Which solvable potential comes closest to a Navarro–Frenk–White halo?

In the continuum in three dimensions, H = −½∇² + V(r) (ħ = 1, unit mass), with V(r) = −10 ln(1 + r)/r. With n radial nodes, bound the levels (n = 2, ℓ = 1), (n = 0, ℓ = 4), (n = 3, ℓ = 0) and (n = 2, ℓ = 3) by pointwise comparison with solvable potentials. Errors, in brackets, are relative to the binding energy.

Bounds are rounded outwards (lower ones down, upper ones up). Errors and the gap come from the printed numbers.

Let U be V plus the centrifugal term. If U − W ≥ c everywhere, min–max puts each level above c plus W's level, and U − W ≤ c puts it below. Each c is proved in interval arithmetic, for rounded parameters. Only some of the forms tried are listed. On each side the last is the best, leaving aside any that barely improves on a simpler one. Errors are measured from the middle of the node count's interval.

For n = 2, ℓ = 1, U = −10 ln(1 + r)/r + 1/r², and a validated node count gives −3.2289 < E < −3.2288.
- The Coulomb form, W = ½[s(s − 1)/r² − b/r], has the level ½[−b²/(2n + 2s)²]. With s = 2 and b = 11.7: W = 1/r² − 5.85/r and U − W ≥ −2.68, tightest at r ≈ 2.7. Adding ½[−(11.7/8)²] ≈ −1.069 gives E ≥ −3.75 (16%).
- The Pöschl–Teller form, W = ½[α²s(s − 1)/sinh²(αr) − α²b(b + 1) sech²(αr)], has the level ½[−α²(b − s − 2n)²] if b > s + 2n. With α = 0.32, s = 1.66 and b = 8.24: W = 0.05609472/sinh²(0.32r) − 3.89824512 sech²(0.32r) and U − W ≥ −2.9708, tightest at r ≈ 0.83 and 4.7. Adding ½[−(0.32·2.58)²] ≈ −0.3408 gives E ≥ −3.312 (2.6%).
- From below, the search found no gain from moving s away from 2 in the Coulomb form.
- The oscillator form, W = ½[s(s − 1)/r² + b²r²], has the level ½[b(4n + 2s + 1)]. With s = 2 and b = 0.295: W = 1/r² + 0.0435125r² and U − W ≤ −4.664, tightest at r ≈ 4.7. Adding ½[0.295·13] ≈ 1.918 gives E ≤ −2.74 (15%).
- Pöschl–Teller, with α = 0.12, s = 2 and b = 25.9: W = 0.0144/sinh²(0.12r) − 5.016312 sech²(0.12r) and U − W ≤ 0.014, tightest at r ≈ 4.4 and ∞. Adding ½[−(0.12·19.9)²] ≈ −2.851 gives E ≤ −2.83 (12%).
- The trigonometric Rosen–Morse form, W = ½[s(s − 1)α²/sin²(αr) − bα cot(αr)], has the level ½[−b²/(2n + 2s)² + α²(n + s)²] inside a wall at π/α. With α = 0.24, s = 3.05 and b = 12.1: W = 0.180072/sin²(0.24r) − 1.452 cot(0.24r) and U − W ≤ −3.1849, tightest at r ≈ 1.0 and 5.1. Adding ½[1.212² − (12.1/10.1)²] ≈ 0.0168 gives E ≤ −3.168 (1.9%).
- From above, the search found no gain from moving s away from 2 in the oscillator form.
The gap is 4.5%. This is how far the two best curves lie from U:
r | 0.68 | 2.2 | 4.6 | 5.8 | 6.9
probability inside r | 2% | 14% | 49% | 86% | 98%
Pöschl–Teller, below | 0.057 | 0.257 | 0.001 | 0.053 | 0.178
trigonometric Rosen–Morse, above | 0.285 | 0.115 | 0.007 | 0.014 | 0.095

For n = 0, ℓ = 4, U = −10 ln(1 + r)/r + 10/r², and a validated node count gives −3.20396 < E < −3.20395.
- Coulomb, with s = 5 and b = 14.4: W = 10/r² − 7.2/r and U − W ≥ −2.2404, tightest at r ≈ 3.5. Adding ½[−(14.4/10)²] ≈ −1.0368 gives E ≥ −3.278 (2.3%).
- Pöschl–Teller, with α = 0.24, s = 4.27 and b = 8.94: W = 0.40213152/sinh²(0.24r) − 2.55927168 sech²(0.24r) and U − W ≥ −2.58246, tightest at r ≈ 2.5 and 4.5. Adding ½[−(0.24·4.67)²] ≈ −0.62810 gives E ≥ −3.2106 (0.21%).
- Pöschl–Teller, with α = 0.14, s = 5 and b = 22.9: W = 0.196/sinh²(0.14r) − 5.363638 sech²(0.14r) and U − W ≤ 0.027, tightest at r ≈ 3.7. Adding ½[−(0.14·17.9)²] ≈ −3.1400 gives E ≤ −3.113 (2.8%).
- Kratzer, with s = 9.11 and b = 45.5: W = 36.94105/r² − 22.75/r and U − W ≤ 0.0035, tightest at r ≈ 3.5 and ∞. Adding ½[−(45.5/18.22)²] ≈ −3.1181 gives E ≤ −3.114 (2.8%).
- Trigonometric Rosen–Morse, with α = 0.16, s = 6.16 and b = 19: W = 0.40685568/sin²(0.16r) − 1.52 cot(0.16r) and U − W ≤ −2.49719, tightest at r ≈ 4.6. Adding ½[0.9856² − (19/12.32)²] ≈ −0.70350 gives E ≤ −3.2006 (0.10%).

For n = 3, ℓ = 0, U = −10 ln(1 + r)/r, and a validated node count gives −3.015 < E < −3.014.
- Coulomb, with s = 1 and b = 11.7: W = −5.85/r and U − W ≥ −2.68, tightest at r ≈ 2.7. Adding ½[−(11.7/8)²] ≈ −1.069 gives E ≥ −3.75 (24%).
- Pöschl–Teller, with α = 0.34, s = 0.8 and b = 8.87: W = −0.009248/sinh²(0.34r) − 5.06021082 sech²(0.34r) and U − W ≥ −2.952, tightest at r ≈ 0.39 and 5.1. Adding ½[−(0.34·2.07)²] ≈ −0.248 gives E ≥ −3.20 (6.2%).
- Oscillator, with s = 1 and b = 0.251: W = 0.0315005r² and U − W ≤ −4.355, tightest at r ≈ 5.4. Adding ½[0.251·15] ≈ 1.883 gives E ≤ −2.47 (18%).
- Pöschl–Teller, with α = 0.11, s = 1 and b = 27.7: W = −4.8096895 sech²(0.11r) and U − W ≤ 0.022, tightest at r ≈ 4.9 and ∞. Adding ½[−(0.11·20.7)²] ≈ −2.592 gives E ≤ −2.57 (15%).
- Trigonometric Rosen–Morse, with α = 0.24, s = 2.31 and b = 10.6: W = 0.08715168/sin²(0.24r) − 1.272 cot(0.24r) and U − W ≤ −3.164, tightest at r ≈ 6.0. Adding ½[1.2744² − (10.6/10.62)²] ≈ 0.314 gives E ≤ −2.85 (5.5%).

For n = 2, ℓ = 3, U = −10 ln(1 + r)/r + 6/r², and a validated node count gives −2.6238 < E < −2.6237.
- Coulomb, with s = 4 and b = 17: W = 6/r² − 8.5/r and U − W ≥ −1.902, tightest at r ≈ 4.3. Adding ½[−(17/12)²] ≈ −1.003 gives E ≥ −2.91 (11%).
- Pöschl–Teller, with α = 0.2, s = 3.13 and b = 11.7: W = 0.133338/sinh²(0.2r) − 2.9718 sech²(0.2r) and U − W ≥ −2.2426, tightest at r ≈ 1.9 and 7.0. Adding ½[−(0.2·4.57)²] ≈ −0.4177 gives E ≥ −2.661 (1.4%).
- Kratzer, with s = 9.41 and b = 49: W = 39.56905/r² − 24.5/r and U − W ≤ 0.006, tightest at r ≈ 4.2 and ∞. Adding ½[−(49/22.82)²] ≈ −2.305 gives E ≤ −2.29 (13%).
- Pöschl–Teller, with α = 0.095, s = 4 and b = 30.7: W = 0.05415/sinh²(0.095r) − 4.391519875 sech²(0.095r) and U − W ≤ 0.001, tightest at r ≈ 5.8 and ∞. Adding ½[−(0.095·22.7)²] ≈ −2.325 gives E ≤ −2.32 (12%).
- Trigonometric Rosen–Morse, with α = 0.14, s = 5.33 and b = 19.2: W = 0.22617322/sin²(0.14r) − 1.344 cot(0.14r) and U − W ≤ −2.2746, tightest at r ≈ 7.0. Adding ½[1.0262² − (19.2/14.66)²] ≈ −0.3311 gives E ≤ −2.605 (0.71%).

By these comparisons, the step from (n = 2, ℓ = 1) up to (n = 0, ℓ = 4) is between −0.05 and 0.12, which leaves their order open.